Choosing N-representability conditions beyond P, Q and G: 8 electrons in 8 orbitals of the molecule [Li][Be][C]#N

The molecule CBeLiN (SMILES [Li][Be][C]#N). It lies along z. Bond lengths in Å: Be–C 1.74; C–N 1.15. We keep 8 electrons in 8 localized RHF/6-31G orbitals, and freeze the other 12. Filled in the mean field: 1 = σ(Be–C), 2 = sp(N), 3 = πx(C–N), 4 = πy(C–N). Empty: 5 = px(Be), 6 = πx*(C–N), 7 = πy*(C–N), 8 = σ*(Be–C).

H = Σ h_pq E_pq + ½ Σ (pq|rs)(E_pq E_rs − δ_qr E_ps), where E_pq = a_p†a_q + b_p†b_q, and a and b annihilate up and down electrons. Our bounds are for this finite model, defined by these rounded integrals, with h_pq = h_qp, (pq|rs) = (qp|rs) = (rs|pq) and all others zero. Repulsion integrals under 8 were replaced by their mean field. All energies are in millihartree.
h11 = −3227, h22 = −3675, h33 = −3513, h44 = −3513, h55 = −1633, h66 = −3267, h77 = −3267, h88 = −2010, h12 = 32, h18 = 502, h28 = 89, h35 = 225, h36 = 191, h47 = 191, h56 = −97
(11|11) = 625, (11|22) = 254, (11|33) = 385, (11|44) = 385, (11|55) = 324, (11|66) = 438, (11|77) = 438, (11|88) = 485, (22|22) = 766, (22|33) = 478, (22|44) = 478, (22|55) = 161, (22|66) = 500, (22|77) = 500, (22|88) = 212, (33|33) = 507, (33|44) = 466, (33|55) = 215, (33|66) = 523, (33|77) = 484, (33|88) = 307, (44|44) = 507, (44|55) = 211, (44|66) = 484, (44|77) = 523, (44|88) = 307, (55|55) = 385, (55|66) = 227, (55|77) = 223, (55|88) = 338, (66|66) = 565, (66|77) = 520, (66|88) = 344, (77|77) = 565, (77|88) = 344, (88|88) = 428
(13|13) = 29, (14|14) = 29, (15|15) = 14, (16|16) = 47, (17|17) = 47, (18|18) = 102, (23|23) = 42, (24|24) = 42, (26|26) = 55, (27|27) = 55, (34|34) = 20, (35|35) = 10, (36|36) = 158, (37|37) = 15, (38|38) = 8, (46|46) = 15, (47|47) = 158, (48|48) = 8, (58|58) = 35, (67|67) = 22, (68|68) = 16, (78|78) = 16
(11|18) = −117, (11|35) = −8, (11|36) = 121, (11|47) = 121, (11|56) = −13, (22|18) = −41, (22|28) = −33, (22|35) = −44, (22|36) = −172, (22|47) = −172, (22|56) = 20, (33|18) = −81, (33|28) = −14, (33|35) = −44, (33|36) = −36, (33|47) = −32, (44|18) = −81, (44|28) = −14, (44|35) = −39, (44|36) = −32, (44|47) = −36, (55|18) = 30, (55|35) = 20, (55|36) = 42, (55|47) = 39, (55|56) = −8, (66|18) = −105, (66|28) = −15, (66|35) = −45, (66|36) = −19, (66|47) = −18, (77|18) = −105, (77|28) = −15, (77|35) = −40, (77|36) = −18, (77|47) = −19, (88|18) = −56, (88|36) = 87, (88|47) = 87, (88|56) = −13
(13|16) = 35, (13|38) = −9, (13|58) = 15, (13|68) = −17, (14|17) = 35, (14|48) = −9, (14|78) = −17, (15|58) = 21, (16|26) = −13, (16|38) = −14, (16|58) = 16, (16|68) = −23, (17|27) = −13, (17|48) = −14, (17|78) = −23, (18|35) = 18, (18|36) = −43, (18|47) = −43, (18|56) = 9, (23|26) = −45, (24|27) = −45, (28|36) = 12, (28|47) = 12, (34|67) = 19, (35|36) = 9, (35|47) = 8, (36|47) = 127, (36|56) = −22, (37|46) = 15, (38|68) = 10, (47|56) = −18, (48|78) = 10

How cheaply can we bound the energy E of the lowest singlet to within 1? The variational 2-RDM (two-electron reduced density matrix) lower bound, or bootstrap, is a semidefinite program. Its unknowns are the one- and two-body moments (expectation values), and it minimizes ⟨H⟩ under conditions that the true state meets. The moments that it finds, the minimizer, need not be those of any state. They can be taken real, and averaged over spin rotations and the changes of orbitals' signs that leave H unchanged. We start with the sum rules ⟨N⟩ = 8, ⟨E_pq N⟩ = 8⟨E_pq⟩ and ⟨S²⟩ = 0, and with ⟨O†O⟩ ≥ 0 for every O that removes two electrons (the P condition), adds two (Q) or moves one (G). At each step we try further conditions, going on to larger ones, up to a limit, if none gains much. We shortlist them by their results, and from that list keep the cheapest that meets the target, or else the cheapest that gains at least nine tenths as much as the best.

For orbital 1, say, n1 = E11, m1 = 2 − n1, S1 is its spin, and z1, s1 and d1 project on zero, single and double occupation. A configuration lists the number of electrons in each orbital. The upper bound comes from a truncated configuration-interaction (CI) trial state, here multireference CISD (up to two electrons moved from 22220000, 22110110 or 22020200), at −16093.13. Its main configurations, with their weights rounded down, are 22220000 92.5%, 22110110 2.2%, 22020200 1.7%, 22200020 1.6%, 02220002 0.37%, 12210011 0.18%. We build several such states with the help of full CI, which is affordable here, and pick one with a small error. Full CI also guides the search, by showing how much is left to gain. Numbers are computed in floating point unless they are called proved. Proved bounds are rounded outwards. Unproved energies and gains can be off by 1 in their last digit, as we round them so that they add up. Working uses the printed numbers, an expectation value given without working uses the unrounded moments, and a 0 may be a small number rounded.

Step 1. P, Q and G give −16104.65, which leaves a gap of 11.52. We show a few of the moments, rounded, in units of 10⁻⁴. We mostly pick ones that differ a lot from the trial state's, or that a test below depends on.
moment | meaning | trial state | minimizer
z1 | σ(Be–C) empty | 56 | 112
m1m4 | holes in σ(Be–C) times holes in πy(C–N) | 27 | 233
m1n7 | holes in σ(Be–C) times electrons in πy*(C–N) | 62 | 318
S1·S7 | spin correlation of σ(Be–C) and πy*(C–N) | 4 | 21
S1·S8 | spin correlation of σ(Be–C) and σ*(Be–C) | −18 | −26
E81² | a pair from σ(Be–C) to σ*(Be–C) | −1232 | −1535
E63E74 | electrons from πx(C–N) to πx*(C–N) and from πy(C–N) to πy*(C–N) | −2883 | −3212
Against the trial state, the minimizer changes the terms of H that move no electrons by +18.4. Among the others, it saves most on moving two electrons from πx(C–N) and πy(C–N) to πx*(C–N) and πy*(C–N) (−8.6), then a pair from σ(Be–C) to σ*(Be–C) (−3.1), then a pair from πy(C–N) to πy*(C–N) (−2.9).
With K = n5 + n6 + n7 + n8 electrons excited, ⟨K(K − 1)⟩/⟨K⟩ would be 1 for double excitations alone. It is 1.12 in the trial state and 1.82 in the minimizer, whose excitations come in larger bunches.

Erdahl's T1 condition is ⟨O†O + OO†⟩ ≥ 0 for any sum O of products of three annihilators. The three-body terms cancel. T2 is like T1, but for products of a creator followed by two annihilators. The negative eigenvalues of the whole T1 matrix, over spin orbitals, add up to −2430 in those units, with most weight on products of the orbitals 178 (7%), 168 (6%), 167 (5%) and 347 (5%). Those of T2 add up to −13553, led by 1†34 (2%), 3†17 (2%), 4†16 (2%) and 7†47 (2%).

To find the numbered tests, we scan thousands of simple inequalities at the minimizer, and pick a few that it breaks, favouring short ones with a large estimated gain.

(1) An odd number of electrons in σ*(Be–C) leaves a net spin. With Y = n8 − 1 and T = 2 S1 + S8, Y + 2Tz is odd, so its square is at least 1, and averaging over rotations gives 3Y² + 4T² ≥ 3.
⟨Y²⟩ = ⟨1 − n8 + 2 d8⟩ = 10000 − 215 + 2(65) = 9915
⟨T²⟩ = ⟨3 s1 + ¾ s8 + 4 S1·S8⟩ = 3(25) + ¾(84) + 4(−26) = 34
⟨3Y² + 4T² − 3⟩ = 3(9915) + 4(34) − 30000 = −119, which is impossible. The trial state gives 354.

(2) W = 2 S1·S8 − S1·S7 vanishes unless σ(Be–C) has an unpaired electron. If only orbital 8 has one too, W ≥ −3/2, and if only 7 has, W ≥ −¼. If both have, W is ¼ in the quartet and −¼ ± ½√7 in the doublets. So, rounding down, W ≥ −(13/8) s1.
⟨(13/8) s1 + 2 S1·S8 − S1·S7⟩ = (13/8)(25) + 2(−26) − 21 ≈ −32, which is impossible. The trial state gives 47. Mixing in 32/79 ≈ 41% of the trial state would repair it, so alone it can close at most that much of the gap.

(3) The spin of σ(Be–C) can't pair fully with πx(C–N), πy(C–N) and σ*(Be–C) at once. They have spin j ≤ 3/2, and its product with a spin ½ is at least −(j + 1)/2. So S1·(S3 + S4 + S8) ≥ −(5/4) s1.
⟨(5/4) s1 + S1·S3 + S1·S4 + S1·S8⟩ = (5/4)(25) + (−15) + (−15) + (−26) = −24.75, which is impossible. The trial state gives 22.9. So alone it can close at most 24.75/47.65 ≈ 52% of the gap.

Braces limit O to some orbitals. Three sets in braces give the orbitals for each of O's three factors. Doublet or quartet limits O to that spin. We can ask that a few orbitals have a positive reduced density matrix, with only the electron numbers and spins that the other orbitals can complete. Its higher moments are new unknowns, shared with any other condition on those orbitals.
A condition's cost is its number of Lagrange multipliers: one for an equation or inequality, and r(r + 1)/2 for each spin block with r rows, which makes 6304 for P, Q and G. Its least eigenvalue is that of its matrix at the current minimizer, in the moments' units, with a row for each distinct product of operators. Its gain is the rise in the bound when we add it and solve again. A density matrix has a row for each allowed state. Higher moments are chosen to make the least eigenvalue as large as possible, even where kept conditions share them.
To search for good orbitals for a type of condition, we estimate the gains of many choices, solve with up to three of the most promising, and list the best. Other candidates may just take the orbitals of a numbered test. In all we solve with 17 conditions, and list 11.
condition | cost | least eigenvalue | gain
(2) alone | 1 | – | 0.11
(3) alone | 1 | – | 0.11
(1) for every choice of orbitals | 56 | – | 0.07
density matrix of {1,7,8} | 105 | −2.0 | 0.33
density matrix of {1,2,8} | 105 | −3.7 | 0.78
quartet T2 on {1,2,4,8} | 300 | −34 | 0.80
T2 on {1,2,8} | 423 | −37 | 0.66
quartet T2 on {1,3,4}†{1,6,7,8}{4,6,7,8} | 465 | −33 | 1.28
T1 on {1,2,4,7,8} | 875 | −55 | 1.15
T2 on {1,2,3,4,5,7}†{1}{1,6,7,8} | 1074 | −32 | 1.24
density matrices of {1,2,7,8} and {1,4,7,8} | 1890 | −1.3 | 2.78
We keep the density matrices of {1,2,7,8} and {1,4,7,8}, and the gap falls to 8.74.

Step 2.
moment | meaning | trial state | minimizer
z1 | σ(Be–C) empty | 56 | 94
m1m3 | holes in σ(Be–C) times holes in πx(C–N) | 38 | 257
m1n6 | holes in σ(Be–C) times electrons in πx*(C–N) | 66 | 275
S3·S7 | spin correlation of πx(C–N) and πy*(C–N) | 50 | 97
E63E74 | electrons from πx(C–N) to πx*(C–N) and from πy(C–N) to πy*(C–N) | −2883 | −3154
⟨K(K − 1)⟩/⟨K⟩ is 1.63, against 1.12 in the trial state.

The negative eigenvalues of T1 add up to −1586, led by 347 (8%), 367 (6%), 168 (5%) and 345 (5%). Those of T2 add up to −8876, led by 3†16 (3%), 3†18 (2%), 3†36 (2%) and 7†47 (2%).

T2′ extends T2 by letting each of its two squares add its own single annihilators, on any of the same orbitals, to O.
(4) This tests the amplitude for moving two electrons from σ(Be–C) and πx*(C–N) to πx(C–N) and σ*(Be–C) with the T2′ operators u = a1E16, v = m1a6 and w = E18a3, writing (u,v) for ⟨u†v + vu†⟩.
(u,u) = ⟨m1 − z1 − 2 S1·S6⟩ = 244 − 94 − 2(29) = 92
(v,v) = ⟨m1 + 2 z1⟩ = 244 + 2(94) = 432
(w,w) = ⟨m3 − ½ m1m3 + ½ m1n8 − ½ m3n8 − 2 S1·S8⟩ = 761 − ½(257) + ½(304) − ½(109) − 2(−22) = 774
(u,v) = ⟨½ m1 + z1⟩ = ½(244) + 94 = 216
(u,w) = ⟨½ E31E86⟩ = ½(314) = 157
(v,w) = ⟨−½ E81E36⟩ = −½(−206) = 103
For O = 7u − 3v − w, (O,O) = 49(92) + 9(432) + 774 − 42(216) − 14(157) + 6(103) = −1482, which is impossible. The trial state gives 1544.

(5) The spin of πx(C–N) can couple to πy*(C–N) only while that holds one electron, and S3·S7 is −¾ in a singlet and ¼ in a triplet. So S3·S7 ≤ ¼ s7.
⟨¼ s7 − S3·S7⟩ = ¼(265) − 97 ≈ −31, which is impossible. The trial state gives 14.3.

We solve with 18 conditions, and list 12.
condition | cost | least eigenvalue | gain
(4) with any coefficients | 6 | −26 | 0.06
density matrix of {3,7} | 15 | −16 | 0.10
(5) for every choice of orbitals | 56 | – | 0.15
quartet T2 on {1,3,6,8} | 300 | −26 | 0.31
T2 on {3,4,7} | 423 | −42 | 0.13
quartet T2 on {1,3,4}†{1,6,7,8}{4,6,7,8} | 465 | −12 | 0.18
T1 on {1,3,5,6,8} | 875 | −38 | 0.40
density matrix of {1,3,6,8} | 945 | −1.1 | 0.99
T1 on {1,2,3,4,6,7} | 2695 | −49 | 1.33
quartet T2 on {1,3,4,6,7,8} | 4095 | −41 | 1.58
T1 on {1,3,4}{6,7,8}{1,2,3,4,5,6,7,8} | 4761 | −49 | 1.26
T2′ on {3,4,6,7}†{5,6,7}{3,4,5,6,7} | 5131 | −74 | 0.99
The last addition has cut the gain of quartet T2 on {1,3,4}†{1,6,7,8}{4,6,7,8} from 1.28 to 0.18. We keep quartet T2 on {1,3,4,6,7,8}, and the gap falls to 7.16.

Step 3.
moment | meaning | trial state | minimizer
n5 | electrons in px(Be) | 26 | 103
n5n6 | electrons in px(Be) times electrons in πx*(C–N) | 10 | 120
n5n7 | electrons in px(Be) times electrons in πy*(C–N) | 7 | 141
E74² | a pair from πy(C–N) to πy*(C–N) | −2560 | −2707
E63E74 | electrons from πx(C–N) to πx*(C–N) and from πy(C–N) to πy*(C–N) | −2883 | −3139
⟨K(K − 1)⟩/⟨K⟩ is 1.46, against 1.12 in the trial state.

The negative eigenvalues of T1 add up to −945, led by 267 (11%), 345 (7%), 366 (4%) and 336 (4%). Those of T2 add up to −5308, led by 4†26 (3%), 2†34 (3%), 3†27 (3%) and 5†67 (2%).

We solve with 14 conditions, and list 10.
condition | cost | least eigenvalue | gain
density matrices of {1,2,6}, {2,3,6}, {2,4,7} and {4,5,6} | 420 | −0.91 | 0.14
T2 on {1,2,6} | 423 | −6.2 | 0.02
density matrix of {1,2,4,7} | 945 | −0.51 | 0.55
T1 on {1,2,3,4,6,7} | 2695 | −24 | 0.86
T1 on {1,2,3,4,6,7,8} | 6958 | −26 | 1.30
T2 on {1,3,5,6,8} | 9150 | −21 | 0.63
T2 on {2,3,4,5,6,7}†{2,4,6,7}{2,5,6,7} | 11421 | −27 | 0.25
all of T1 | 15792 | −35 | 2.11
quartet T2 | 25200 | −32 | 1.87
T2′ on {1,2,3,4,6,7} | 30201 | −54 | 2.14
We keep all of T1, and the gap falls to 5.05.

Step 4.
moment | meaning | trial state | minimizer
m4 | holes in πy(C–N) | 621 | 689
n5 | electrons in px(Be) | 26 | 62
n7 | electrons in πy*(C–N) | 668 | 737
E74² | a pair from πy(C–N) to πy*(C–N) | −2560 | −2718
E63E74 | electrons from πx(C–N) to πx*(C–N) and from πy(C–N) to πy*(C–N) | −2883 | −3099
Against the trial state, the minimizer changes the terms of H that move no electrons by +10.1. Among the others, it saves most on moving two electrons from πx(C–N) and πy(C–N) to πx*(C–N) and πy*(C–N) (−5.0), then a pair from πy(C–N) to πy*(C–N) (−2.5), then a pair from πx(C–N) to πx*(C–N) (−1.6).

The negative eigenvalues of T2 add up to −976, led by 6†36 (3%), 7†47 (3%), 3†36 (3%) and 2†26 (2%).

We solve with 6 conditions, and list 5.
condition | cost | least eigenvalue | gain
density matrix of {1,3,6,8} | 945 | −0.13 | 0.11
T2 on {1,3,5,6,8} | 9150 | −6.7 | 0.10
quartet T2 | 25200 | −6.1 | 0.46
T2′ on {1,2,3,4,6,7} | 30201 | −12 | 0.62
T2 on {1,2,3,4,6,7,8} | 69874 | −20 | 1.29
We keep T2 on {1,2,3,4,6,7,8}, and the gap falls to 3.76.

In one more step we solve with 3 conditions, but the one that we would keep narrows the gap by only 4%. We stop without it.

These four additions cost 91651, and fall short of the target. Leaving out each addition in turn would lose 0.00, 0.00, 0.34 and 1.29. For comparison, P, Q and G would leave 5.72 with all of T1 at a cost of 15792, or 1.64 with all of T2′ at a cost of 164856.

For the conditions that we kept, the Lagrange multipliers write H as a constant plus terms with nonnegative expectation values (a sum-of-squares certificate, too long to print). Rounding them and the trial state, checking in exact arithmetic and rounding the result outwards proves −16096.90 ≤ E ≤ −16093.13.
Evaluating the certificate in the trial state shows where the remaining gap is, rounded so as to add up: 0.15 in P, 0.07 in Q, 1.56 in G, 0.01 in the density matrices of {1,2,7,8} and {1,4,7,8}, 0.50 in all of T1 and 1.47 in T2 on {1,2,3,4,6,7,8}. The other condition has under 0.01. Full CI gives −16093.81, so 0.68 of the gap is the trial state's own error.